CO₄³⁷⁺ as a centred tetrahedron: a lower bound from the local energy of a combination of Slater functions

An electron moves around these fixed nuclei, with positions (x, y, z) in bohr:
  1: charge 6 at (0, 0, 0)
  2: charge 8 at (0.327, 0, 0.231)
  3: charge 8 at (0, 0.327, −0.231)
  4: charge 8 at (0, −0.327, −0.231)
  5: charge 8 at (−0.327, 0, 0.231)
E is the ground-state energy. In atomic units, without the constant repulsion between the nuclei, H = −∇²/2 + V, where V is the sum over the nuclei of −(charge)/(distance from the nucleus). Write Δ for ∇².
A variational calculation with many Gaussians gives E ≈ −98.99 (computed). The task is to prove a lower bound without a basis set.

Terms that are alike share a coefficient, and are written as sums:
  Σ is over all the nuclei
  Σ_A is over nucleus 1
  Σ_B is over nuclei 2, 3, 4 and 5
  Σ_K is over the pairs (1, 2), (1, 3), (1, 4) and (1, 5), 0.40 apart
Inside a sum, a is the electron's distance from the first nucleus and b from the second. So |∇a| = 1 and Δa = 2/a, and c = ∇a·∇b is the cosine of the angle between the directions to the two nuclei. Also r² = x² + y² + z².

For a positive function P, which may have cusps but no kink across a surface, the local energy of φ = P is
  W = Hφ/φ = V − ΔP/(2P).
For any state ψ, integration by parts gives ⟨ψ|H − W|ψ⟩ = ∫|∇ψ − ψ∇φ/φ|²/2 ≥ 0, so E ≥ inf W (Barta's inequality). If P is a linear combination of fixed functions, W ≥ a given bound is one linear constraint on the coefficients for each point, so the best bound comes from linear programs, and needs no integrals. Only a few constraints are active. Adding a multiple of f to P changes W at the rate ((V − W)f − Δf/2)/P. The sum of these rates, weighted by the active constraints' Lagrange multipliers, is the rate at which the best bound starts to change, so it gives the coefficient's sign. The exception is an f that outgrows P far away, as a negative coefficient would then make P negative. Limits are for ε → 0⁺. Where W diverges, the constraint is that its leading coefficient is not negative, and the rates are those of that coefficient. The rates use the printed coefficients. Multipliers and optimized values are only computed. The multipliers add up to 1, apart from those where W diverges, and negligible ones are left out. “Proved” means that P > 0 and W ≥ the bound were verified for all configurations by interval arithmetic on boxes, with 1/r as a coordinate far away, and with each pole bounded through its coefficient. Proved bounds are rounded down, and the gaps and their percentages come from the bounds and E as printed.

Far away, W tends to −k²/2 if P falls off as exp(−kr), so the bound can only approach E if k ≤ √(−2E) ≈ 14.1. Start with equal orbitals on all the nuclei, P = Σ(exp(−12a)). At a nucleus, W has a pole with coefficient 12/P minus the charge. For one nucleus of each kind:
  nucleus 1: P ≈ 1.033, coefficient 5.617
  nucleus 2: P ≈ 1.009, coefficient 3.893
No pole is negative, and E ≥ −132 is proved, which leaves a gap of 33 to the computed E. W is lowest at (0, 0.16, −0.11), 0.19 from nucleus 1, which is constraint (1).

Each new term comes from a scan of simple ones, with exponents and constants sized from the variational calculation. Every candidate in turn is added, with all the coefficients roughly optimized, and is set aside if that fails or makes them very large. One of the rest is picked by how close its bound comes to the computed E, with a penalty for a long formula. The other candidates shown are sampled afterwards, favouring those that gain, but leaving out any that beat it or nearly tie. Pairs of the candidates shown are tried too, though some may be skipped. A pair is kept only if it looks clearly better than those tried that include the term picked and have no tiny coefficient. The search also tries dropping a term that it added earlier. These tries are reported only when they are adopted.

Round 1. About 50 candidates are tried for a term βf, including these:
  f = Σ_K(exp(−6a − 6b)), Δf = Σ_K((−12/a − 12/b + 72 + 72c) exp(−6a − 6b)).
  f = Σ_B(a² exp(−40a)), Δf = Σ_B((6 − 240a + 1600a²) exp(−40a)).
  f = Σ_K((a² − b²) exp(−20a)), Δf = Σ_K((−120a + 40b²/a + 400a² − 400b² + 80bc) exp(−20a)).
  f = exp(−12√(0.1 + r²)), Δf = (144r²/(0.1 + r²) + 12r²/((0.1 + r²)√(0.1 + r²)) − 36/√(0.1 + r²)) exp(−12√(0.1 + r²)).
  f = exp(−20√(0.1 + r²)), Δf = (400r²/(0.1 + r²) + 20r²/((0.1 + r²)√(0.1 + r²)) − 60/√(0.1 + r²)) exp(−20√(0.1 + r²)).
  f = Σ_B(a² exp(−12a)), Δf = Σ_B((6 − 72a + 144a²) exp(−12a)). It outgrows P far away, so β ≥ 0.
  f = Σ_K((a + b) exp(−6a − 6b)), Δf = Σ_K((2/a + 2/b − 48 − 12a/b − 12b/a + 72a + 72b − 24c + 72ac + 72bc) exp(−6a − 6b)). It outgrows P far away, so β ≥ 0.
With all the coefficients optimized again:
  f | rate at (1) | best β | bound
  Σ_K(exp(−6a − 6b)) | 34 | 16 | −108.4
  Σ_B(a² exp(−40a)) | −0.016 | −290 | −129.3
  Σ_K((a² − b²) exp(−20a)) | 5.8 | 0.65 | −127.4
  exp(−12√(0.1 + r²)) | 2.3 | 26 | −117.4
  exp(−20√(0.1 + r²)) | 0.10 | 66 | −128.5
  Σ_B(a² exp(−12a)) | 0.87 | 34 | −119.4
  Σ_K((a + b) exp(−6a − 6b)) | 12 | 9.7 | −107.7
Keep Σ_K((a + b) exp(−6a − 6b)), so that P = Σ(exp(−12a)) + β Σ_K((a + b) exp(−6a − 6b)).
With β = 10, E ≥ −107.8 is proved, which leaves a gap of 8.8.
At the optimum, the active constraint is:
  (1) (0, 0.23, −0.17), 0.11 from nucleus 3: multiplier 1

Round 2. About 50 candidates are tried for a term γf, including these:
  f = Σ_K(exp(−12a − 6b)), Δf = Σ_K((−24/a − 12/b + 180 + 144c) exp(−12a − 6b)).
  f = Σ_K((a − b)² exp(−6a − 6b)), Δf = Σ_K((4(a − b)/a − 12(a − b)²/a − 4(a − b)/b − 12(a − b)²/b + 4(1 − c) + 72(1 + c)(a − b)²) exp(−6a − 6b)).
  f = Σ_K(exp(−6a − 6b)).
  f = Σ_K((b − a) exp(−12b)), Δf = Σ_K((−2/a + 2/b − 48 + 24a/b − 144a + 144b + 24c) exp(−12b)).
With all the coefficients optimized again:
  f | rate at (1) | best γ | bound
  Σ_K(exp(−12a − 6b)) | 0.54 | 4.0 | −105.8
  Σ_K((a − b)² exp(−6a − 6b)) | −0.18 | −6.2 | −106.4
  Σ_K(exp(−6a − 6b)) | 4.1 | 6.0 | −102.4
  Σ_K((b − a) exp(−12b)) | 5.4 | 0.67 | −104.3
Keep Σ_K(exp(−6a − 6b)), so that P = Σ(exp(−12a)) + β Σ_K((a + b) exp(−6a − 6b)) + γ Σ_K(exp(−6a − 6b)).
With γ = 6 and β = 11, E ≥ −102.5 is proved, which leaves a gap of 3.5.
At the optimum, the active constraint is:
  (1) (0.09, 0, −0.06), 0.11 from nucleus 1: multiplier 1

Round 3. About 45 candidates are tried for a term δf, including these:
  f = exp(−20√(0.1 + r²)).
  f = Σ_K(a exp(−12b)), Δf = Σ_K((2/a − 24a/b + 144a − 24c) exp(−12b)).
  f = Σ_K(exp(−12a)/(0.2 + b)), Δf = Σ_K((−24/(a(0.2 + b)) + 144/(0.2 + b) − 2/(b(0.2 + b)²) + 24c/(0.2 + b)² + 2/(0.2 + b)³) exp(−12a)).
  f = Σ_B(a² exp(−12a)). It outgrows P far away, so δ ≥ 0.
  f = Σ_K(b exp(−12a)), Δf = Σ_K((2/b − 24b/a + 144b − 24c) exp(−12a)).
  f = Σ_K(exp(−12a)/(0.5 + b)), Δf = Σ_K((−24/(a(0.5 + b)) + 144/(0.5 + b) − 2/(b(0.5 + b)²) + 24c/(0.5 + b)² + 2/(0.5 + b)³) exp(−12a)).
  f = Σ_A(a exp(−12a)), Δf = Σ_A((2/a − 48 + 144a) exp(−12a)).
With all the coefficients optimized again:
  f | rate at (1) | best δ | bound
  exp(−20√(0.1 + r²)) | 0.017 | 86 | −100.8
  Σ_K(a exp(−12b)) | −0.24 | −0.72 | −102.1
  Σ_K(exp(−12a)/(0.2 + b)) | 4.1 | 0.040 | −102.2
  Σ_B(a² exp(−12a)) | −0.067 | no gain (meaning under about 1% of what is left to gain)
  Σ_K(b exp(−12a)) | 1.2 | 0.21 | −102.1
  Σ_K(exp(−12a)/(0.5 + b)) | 3.1 | 0.068 | −102.1
  Σ_A(a exp(−12a)) | 0.39 | 2.9 | −100.9
Keep exp(−20√(0.1 + r²)), so that P = Σ(exp(−12a)) + β Σ_K((a + b) exp(−6a − 6b)) + γ Σ_K(exp(−6a − 6b)) + δ exp(−20√(0.1 + r²)).
With δ = 90, γ = 3 and β = 9.86, E ≥ −100.81 is proved, which leaves a gap of 1.8.
At the optimum, the active constraints are:
  (1) (0, 0.17, 0.12), 0.21 from nucleus 1: multiplier 0.73
  (2) (0.27, 0, 0.19), 0.070 from nucleus 2: multiplier 0.25
  (3) (0.06, 0, −0.04), 0.072 from nucleus 1: multiplier 0.02

Round 4. So far k = 12. Try other values in P = Σ(exp(−ka)) + β Σ_K((a + b) exp(−0.5ka − 0.5kb)) + γ Σ_K(exp(−0.5ka − 0.5kb)) + δ exp(−20√(0.1 + r²)), optimizing the coefficients for each:
  k = 10: −101.67
  k = 11: −101.03
  k = 12: −100.77
  k = 13: −100.78
  k = 14: −105.47
So k stays at 12.

Round 5. About 45 candidates are tried for a term ηf, including these:
  f = Σ_K(exp(−6a − 12b)), Δf = Σ_K((−12/a − 24/b + 180 + 144c) exp(−6a − 12b)).
  f = Σ_K(a exp(−12b)).
  f = Σ_B(a³ exp(−12a)), Δf = Σ_B((12a − 96a² + 144a³) exp(−12a)). It outgrows P far away, so η ≥ 0.
  f = Σ_K(exp(−12b)/(0.2 + a)), Δf = Σ_K((−24/(b(0.2 + a)) + 144/(0.2 + a) − 2/(a(0.2 + a)²) + 24c/(0.2 + a)² + 2/(0.2 + a)³) exp(−12b)).
  f = exp(−12√(0.1 + r²)).
With all the coefficients optimized again:
  f | rates at (1), (2), (3) | weighted sum | best η | bound
  Σ_K(exp(−6a − 12b)) | −0.43, 4.8, −0.33 | 0.88 | 1.0 | −100.48
  Σ_K(a exp(−12b)) | −0.35, −2.2, −0.31 | −0.81 | −0.54 | −100.32
  Σ_B(a³ exp(−12a)) | 0.013, −0.11, −0.045 | −0.019 | no gain
  Σ_K(exp(−12b)/(0.2 + a)) | −3.4, 34, −3.4 | 6.0 | 0.054 | −100.65
  exp(−12√(0.1 + r²)) | 0.19, −0.26, −0.098 | 0.072 | 9.0 | −100.44
Keep Σ_K(a exp(−12b)), so that P = Σ(exp(−12a)) + β Σ_K((a + b) exp(−6a − 6b)) + γ Σ_K(exp(−6a − 6b)) + δ exp(−20√(0.1 + r²)) + η Σ_K(a exp(−12b)).
With η = −0.53, δ = 80, γ = 2 and β = 9.4, E ≥ −100.36 is proved, which leaves a gap of 1.4.

In all, P = Σ(exp(−12a)) + 9.4 Σ_K((a + b) exp(−6a − 6b)) + 2 Σ_K(exp(−6a − 6b)) + 80 exp(−20√(0.1 + r²)) − 0.53 Σ_K(a exp(−12b))
gives E ≥ −100.36. The gap is 1.4% of the binding energy, −E.